Spectral gap of a quantum graph with ten vertices and 17 wires

The wires are AC, BF, EF, GH, GJ of length 1; CD, CE, DG, FI, FJ, HI of length 2; AB, AD, AG, BI, DH, EJ of length 4. The Hamiltonian is −d²/dx², with ψ continuous and outgoing slopes that add up to zero at each vertex, so λ₁ = 0. Bound the gap λ₂. Then enclose the next levels.

Bounds are rounded outwards (lower ones down, upper ones up). Percentages and ratios come from the printed bounds.

No single cut disconnects the graph, so rearrangement compares it with a ring of the same length 41: λ₂ ≥ 4π²/1681 ≥ 0.0234.

From above, take ψ linear on each wire, with A = −8, B = 11, C = −7, D = −11, E = 5, F = 9, G = −3, H = 0, I = 11, J = 3.

wire | ℓ | ∫ψ′² | ∫ψ | ∫ψ²
AB | 4 | 361/4 | 6 | 388/3
AC | 1 | 1 | −15/2 | 169/3
AD | 4 | 9/4 | −38 | 364
AG | 4 | 25/4 | −22 | 388/3
BF | 1 | 4 | 10 | 301/3
BI | 4 | 0 | 44 | 484
CD | 2 | 8 | −18 | 494/3
CE | 2 | 72 | −2 | 26
DG | 2 | 32 | −14 | 326/3
DH | 4 | 121/4 | −22 | 484/3
EF | 1 | 16 | 7 | 151/3
EJ | 4 | 1 | 16 | 196/3
FI | 2 | 2 | 20 | 602/3
FJ | 2 | 18 | 12 | 78
GH | 1 | 9 | −3/2 | 3
GJ | 1 | 36 | 0 | 3
HI | 2 | 121/2 | 11 | 242/3
all | 41 | 777/2 | 1 | 2205

With its mean removed, λ₂ ≤ (777/2)/(2205 − 1²/41) = 31857/180808 ≤ 0.1762.

On all such functions, ∫ψ′² − 0.15∫ψ² has the diagonal (1.1, 1.05, 1.75, 0.9, 1.4, 2.7, 2.35, 1.4, 0.85, 1.4) and the off-diagonals −1.025 for ℓ = 1, −0.55 for ℓ = 2 and −0.35 for ℓ = 4. Of its pivots 1.10, 0.939, 0.682, −0.453, 2.16, 2.14, 2.81, 1.07, 0.357, 1.10, one is negative, so these functions' gap exceeds 0.15. The rest of a general ψ vanishes at the vertices, adds its energy without a cross term, and costs at least π²/16. By Cauchy–Schwarz, 1/λ₂ ≤ 1/0.15 + 16/π², so λ₂ ≥ 0.1206. Dividing the wires into equal elements, the same two arguments give:

length | nodes | lower | upper | width/upper | time
1 | 34 | 0.1509 | 0.1534 | 1.6% | 3 ms
1/2 | 75 | 0.15129 | 0.15188 | 0.39% | 7 ms
1/4 | 157 | 0.15136 | 0.15152 | 0.11% | 20 ms
1/8 | 321 | 0.151388 | 0.151425 | 0.024% | 80 ms

On a wire of length ℓ, a solution of energy k² is fixed by its end values, which allows an exact count. The number of levels below k² is Σ⌊kℓ/π⌋ plus the number of negative Gaussian pivots of the vertex matrix with diagonal Σ cot kℓ and off-diagonals −1/sin kℓ.

Here every kℓ is below π, so only the pivots count.

k | pivots, A to J | count
0.38909 | 2.48, 2.07, 1.12, −4.89, 4.05, 4.08, 6.56, 2.23, 0.154, 0.0030 | 1
0.3891 | 2.48, 2.06, 1.12, −4.89, 4.05, 4.08, 6.56, 2.23, 0.154, −0.0037 | 2

The count alone gives 0.1513910 ≤ λ₂ ≤ 0.1513989, and its lower bound is 6.5 times the first one.

The same count encloses the next levels, here beside Friedlander's lower bound (nπ/82)² and the levels ((n − 1)π/41)² of an interval, which are no bound in general.

n | Friedlander | interval | lower | upper
3 | 0.0132 | 0.0235 | 0.2302 | 0.2303
4 | 0.0234 | 0.0528 | 0.2559 | 0.2560
5 | 0.0366 | 0.0939 | 0.4049 | 0.4050
6 | 0.0528 | 0.147 | 0.5144 | 0.5146
7 | 0.0719 | 0.211 | 0.6193 | 0.6194
8 | 0.0939 | 0.288 | 0.7114 | 0.7115
9 | 0.118 | 0.376 | 0.7897 | 0.7898
10 | 0.146 | 0.476 | 0.9186 | 0.9187
11 | 0.177 | 0.587 | 1.089 | 1.090
12 | 0.211 | 0.710 | 1.123 | 1.124